Weighted cluster bounds for the Kondo–Heisenberg model on the square lattice at n = 1/4

Spin-½ electrons move on an infinite two-dimensional lattice. Each site i also has a localized spin ½, labelled i′. The bond vectors, in the lattice basis, are (1,0), (0,1). Each site has four bonds.

  H = Σ_bonds [−t T_ij + J′ S_i′·S_j′] + Σ_sites J_K S_i·S_i′,

with T_ij = Σ_σ (c†_iσ c_jσ + h.c.), n_i = n_i↑ + n_i↓ and S_i the spin at i. Here t = 1, J′ = 0.5 and J_K = 4. There are n = 1/4 electrons per site, and e is the ground-state energy per site. How well do clusters of 2 to 6 sites bound e from below?

Bounds are rounded outwards (lower ones down, upper ones up), and levels are rounded down unless marked “about”. Unless stated otherwise, gaps and percentages come from the printed numbers.

Single bonds. Sharing each site's terms equally among its bonds writes H as a sum of two-site operators h.
  2 per cell: h = −T_12 + 0.5 S_1′·S_2′ + (S_1·S_1′ + S_2·S_2′). With N = 0 to 4 electrons the lowest levels are −0.375, −0.375 − 0.25√19 ≥ −1.4648, −2.6037, −0.375 − 0.25√19 ≥ −1.4648 and −0.375.
A bond holds N = 1/2 on average, and the cheapest mixture has N = 0 and 2, with weights 3/4 and 1/4, so e ≥ 2 × [3/4 × (−0.375) + 1/4 × (−2.6037)] ≥ −1.8644.

Upper bounds come from trial states. Uncorrelated sites, filled at random so as to minimize just the on-site terms, have energy −0.75. A Fermi sea among frozen local spins (hardly any net spin) gives e ≤ −1.1041. Separate strips holding 3/4 of the bonds, in matrix-product states of bond dimension 120, give e ≤ −1.2368. A gap is the distance from a lower bound to −1.2368, relative to the energy −0.75 + 1.2368 = 0.4868 gained over the uncorrelated sites.

Anderson's clusters. Averaging a ground state over the lattice's symmetries keeps its energy and gives equivalent terms equal means. So if a cluster operator h has the same total coefficient, for each type of term, as one cell of H − μ Σ n_i, then e − 0.25μ = ⟨h⟩, which is at least the lowest level λ of h over all sectors of particle number and Sᶻ. Each bound has its own best μ, and a cluster's means refer to a mixture of the lowest states of h with the right density. The table gives the lower bound on e when each total is shared equally, and when the shares are optimized. Sites are named by position, so 10 is the site at (1,0).
row | sites | shape | bonds | largest sector | equal weights | optimized | gap | seconds
(a) | 00 01 10 | path | 2 | 56 | −1.8248 | −1.7202 | 99% | <0.1
(b) | 00 01 10 11 | 4-ring | 4 | 346 | −1.6539 | −1.6539 | 86% | 0.1
(c) | 00 01 02 11 | star | 3 | 346 | −1.7963 | −1.6214 | 79% | 0.2
(d) | 00 01 02 10 11 | 4-ring, one dangling site | 5 | 2252 | −1.6961 | −1.6010 | 75% | 2
(e) | 01 10 11 12 21 | star | 4 | 2252 | −1.7837 | −1.5532 | 65% | 1
(f) | 00 01 02 10 11 12 | two 4-rings | 7 | 15184 | −1.6246 | −1.5829 | 71% | 48
(g) | 01 02 10 11 12 21 | 4-ring, two dangling sites | 6 | 15184 | −1.6981 | −1.5465 | 64% | 60
With equal weights (d), (e) and (g) each lose to some smaller cluster. Optimized, (c) with 4 sites beats every equal-weight row. At equal size, optimized (c) beats (b), (e) beats (d) and (g) beats (f) despite having fewer bonds.

Number the sites as listed, from 1. Row (a) has bonds 12 13. Its optimized weights, at μ = −4.88, round to
  h = −2(T_12 + T_13)/2 + 2.31 S_1·S_1′ + 1.69(S_2·S_2′ + S_3·S_3′)/2 + (S_1′·S_2′ + S_1′·S_3′)/2 + 2.62 n_1 + 2.26(n_2 + n_3)/2.
With 0, 1, 2, … electrons the lowest levels are about −0.500, −0.500, −0.28, 0.36, 2.03, 4.82, 9.26. The proved minimum gives e ≥ −0.5003 − 4.88 × 0.25 = −1.7203. A separate certificate, not shown, has less rounded coefficients, and its own minimum over all particle numbers gives −1.7202.

Row (c) has bonds 12 23 24. Its optimized weights, at μ = −4.49, round to
  h = −2(T_12 + T_23 + T_24)/3 + 1.74(S_1·S_1′ + S_3·S_3′ + S_4·S_4′)/3 + 2.26 S_2·S_2′ + (S_1′·S_2′ + S_2′·S_3′ + S_2′·S_4′)/3 + 1.99(n_1 + n_3 + n_4)/3 + 2.5 n_2.
The levels are about −0.42, −0.499, −0.465, −0.14, 0.18, 1.23, 2.25, 4.39, 8.56. The proved minimum gives e ≥ −0.4990 − 4.49 × 0.25 = −1.6215. A separate certificate with less rounded coefficients gives −1.6214.

Row (d) has bonds 12 14 23 25 45. Its optimized weights, at μ = −4.42, round to
  h = −1.17(T_12 + T_25)/2 − 0.31(T_14 + T_45)/2 − 0.52 T_23 + 1.37(S_1·S_1′ + S_5·S_5′)/2 + 1.87 S_2·S_2′ + 0.48 S_3·S_3′ + 0.28 S_4·S_4′ + 0.62(S_1′·S_2′ + S_2′·S_5′)/2 + 0.1(S_1′·S_4′ + S_4′·S_5′)/2 + 0.28 S_2′·S_3′ + 1.59(n_1 + n_5)/2 + 1.98 n_2 + 0.54 n_3 + 0.31 n_4.
The levels are about −0.42, −0.497, −0.495, −0.34, −0.01, 0.35, 0.93, 1.92, 3.14, 5.04, 8.42. The proved minimum gives e ≥ −0.4975 − 4.42 × 0.25 = −1.6025. A separate certificate with less rounded coefficients gives −1.6010.

Row (e) has bonds 13 23 34 35. In its certificate, at μ = −4.37, h is the sum over rows of the coefficient times the average of the operators.
operators | equal share | mean at equal shares (uncertified) | optimized coefficient, rounded
S_i·S_i′, total 4:
  S_1·S_1′, S_2·S_2′, S_4·S_4′, S_5·S_5′ | 4/5 | −0.10 | 1.93
  S_3·S_3′ | 1/5 | 0.02 | 2.07
n_i, total 4.37:
  n_1, n_2, n_4, n_5 | 4/5 | 0.19 | 2.07
  n_3 | 1/5 | 0.48 | 2.3
The terms that leave no choice add −2(T_13 + T_23 + T_34 + T_35)/4 + (S_1′·S_3′ + S_2′·S_3′ + S_3′·S_4′ + S_3′·S_5′)/4.
The levels are about −0.38, −0.461, −0.461, −0.29, −0.02, 0.21, 1.06, 1.89, 2.71, 4.56, 8.36. The proved minimum gives e ≥ −0.4611 − 4.37 × 0.25 = −1.5536. A separate certificate with less rounded coefficients gives −1.5532. Equal weights let ⟨n_3⟩ exceed ⟨n_1⟩ by 0.29, and the optimum brings both to about 0.25.

Reweighting (e) gains 0.2305, or 42% of its gap at equal weights. By the unrounded bounds of separate runs, reweighting only n_i gives 35% of that gain and only S_i·S_i′ gives 7%.

The gap 0.3164 of (e) splits among the terms of H by the difference of their uncertified means:
term | coefficient per site | mean in the bound | in the best trial state | part of the gap
T_ij | −2 | 0.430 | 0.224 | 0.412
S_i·S_i′ | 4 | −0.093 | −0.156 | −0.252
S_i′·S_j′ | 1 | −0.320 | −0.164 | 0.156

Result: −1.5465 ≤ e ≤ −1.2368, a gap of 64%. The lower bound comes from row (g), by a separate certificate that is not shown. The best mean-field energy found, −1.1041, is too high by 0.1327 to 0.4424.